Sharing the kinetic energy among the terms of the potential −2/r^(3/2) + 4r^(3/2) + r²

In the continuum in three dimensions, H = −∇² + V(r) (ħ = 1, mass ½), with V(r) = −2/r^(3/2) + 4r^(3/2) + r². Bound the lowest level E for ℓ = 0, ℓ = 2 and ℓ = 4 by splitting H into three one-term problems. Errors, in brackets, are relative to the kinetic energy.

Bounds are rounded outwards (lower ones down, upper ones up), and the scaled levels ε are rounded down. Errors come from the printed numbers.

Give each term a share x of T = −∇². The lowest level of a sum is at least the sum of the lowest levels, which by scaling are 16ε/x³ for −2/r^(3/2), 4^(4/7) x^(3/7) ε for 4r^(3/2) and √x ε for r². Each ε is the level for coefficients of unit size. It depends on λ, where the centrifugal term is (λ² − ¼)/r². For r², ε = 2 + 2λ. Validated node counts bound ε from below in the other cases. The best shares make ⟨T⟩ equal in the pieces' own ground states. Next, λ²/r² can have its own shares y, so that a piece's kinetic part is proportional to x(−d²/dr² − 1/(4r²)) + yλ²/r², and its own λ is λ√(y/x). The best y make the pieces agree on ⟨1/r²⟩ too. Moments are uncertified, as is a piece's slack, which is its energy in the true state minus its lowest level. Errors are measured from the middle of the true level's interval.

For ℓ = 0, λ = 0.5, and the true level has −3.318 < E < −3.317, ⟨T⟩ ≈ 17.9 and ⟨1/r²⟩ ≈ 41.7. With ε = −0.29863, 2.70809 and 3, equal shares give −129.0 + 3.7 + 1.7, or E ≥ −124 (674%), and ⟨T⟩ ≈ 1160, 4.80 and 2.60. Shares 0.95634, 0.036 and 0.00766 give −5.463 + 1.439 + 0.263, or E ≥ −3.77 (2.5%), with ⟨T⟩ ≈ 17.1, 17.1 and 17.1, and ⟨1/r²⟩ ≈ 41.3, 23.7 and 22.9. With both kinds of share:
term | x | y | own λ | ε | level | ⟨1/r²⟩ | share of slack
−2/r^(3/2) | 0.897 | 0.98658 | 0.52437 | −0.251011 | −5.565 | 41.5 | 21%
4r^(3/2) | 0.084 | 0.0111 | 0.18176 | 2.18928 | 1.672 | 41.5 | 61%
r² | 0.019 | 0.00232 | 0.17472 | 2.34943 | 0.324 | 41.5 | 18%
This sums to E ≥ −3.57 (1.4%), so y removes 44% of the error. The radial function exp(−½r/b) has ⟨H⟩ ≈ 0.25/b² − 0.886227/b^(3/2) + 23.2635b^(3/2) + 12b². At b = 0.125 that is 16.000 − 20.053 + 1.028 + 0.188, so E ≤ −2.83 (2.7%). The radial function exp(−½(r/b)^0.78) has ⟨H⟩ ≈ 0.0807373/b² − 0.39088/b^(3/2) + 65.5651b^(3/2) + 49.4229b². At b = 0.067 that is 17.986 − 22.539 + 1.137 + 0.222, so E ≤ −3.19 (0.71%).

For ℓ = 2, λ = 2.5, and the true level has 13.01241 < E < 13.01242, ⟨T⟩ ≈ 7.29 and ⟨1/r²⟩ ≈ 0.868. With ε = −0.000197046, 5.70515 and 7, equal shares give −0.085 + 7.867 + 4.041, or E ≥ 11.82 (16%), and ⟨T⟩ ≈ 0.766, 10.1 and 6.06. Shares 0.189, 0.584 and 0.227 give −0.467 + 10.004 + 3.335, or E ≥ 12.87 (2.0%), with ⟨T⟩ ≈ 7.41, 7.34 and 7.35, and ⟨1/r²⟩ ≈ 1.04, 0.854 and 0.840. With both kinds of share:
term | x | y | own λ | ε | level | ⟨1/r²⟩
−2/r^(3/2) | 0.037 | 0.226 | 6.1786 | −0.00000135988 | −0.42955 | 0.863
4r^(3/2) | 0.673 | 0.562 | 2.2845 | 5.39753 | 10.05823 | 0.869
r² | 0.29 | 0.212 | 2.1375 | 6.27502 | 3.37920 | 0.869
This sums to E ≥ 13.0078 (0.063%), so y removes 97% of the error. The radial function r² exp(−½(r/b)^1.7) has ⟨H⟩ ≈ 2.27806/b² − 0.72076/b^(3/2) + 13.77517b^(3/2) + 5.41364b². At b = 0.559 that is 7.29024 − 1.72454 + 5.75724 + 1.69166, so E ≤ 13.0146 (0.030%).

For ℓ = 4, λ = 4.5, and the true level has 21.03661 < E < 21.03662, ⟨T⟩ ≈ 10.3 and ⟨1/r²⟩ ≈ 0.423. With ε = −0.00000809249, 8.45069 and 11, equal shares give −0.003 + 11.653 + 6.351, or E ≥ 18.0 (29%), and ⟨T⟩ ≈ 0.0315, 15.0 and 9.53. Shares 0.0783, 0.6387 and 0.283 give −0.2697 + 15.3986 + 5.8518, or E ≥ 20.980 (0.55%), with ⟨T⟩ ≈ 10.3, 10.3 and 10.3, and ⟨1/r²⟩ ≈ 0.474, 0.422 and 0.418. With both kinds of share:
term | x | y | own λ | ε | level | ⟨1/r²⟩
−2/r^(3/2) | 0.013 | 0.0872 | 11.655 | −0.0000000351945 | −0.25631 | 0.423
4r^(3/2) | 0.657 | 0.6368 | 4.4303 | 8.35775 | 15.41478 | 0.423
r² | 0.33 | 0.276 | 4.1154 | 10.2307 | 5.87709 | 0.423
This sums to E ≥ 21.0355 (0.011%), so y removes 98% of the error. The radial function r⁴ exp(−½(r/b)^1.8) has ⟨H⟩ ≈ 4.01629/b² − 0.506498/b^(3/2) + 17.87794b^(3/2) + 7.545884b². At b = 0.624 that is 10.31468 − 1.02754 + 8.81240 + 2.93819, so E ≤ 21.0378 (0.012%).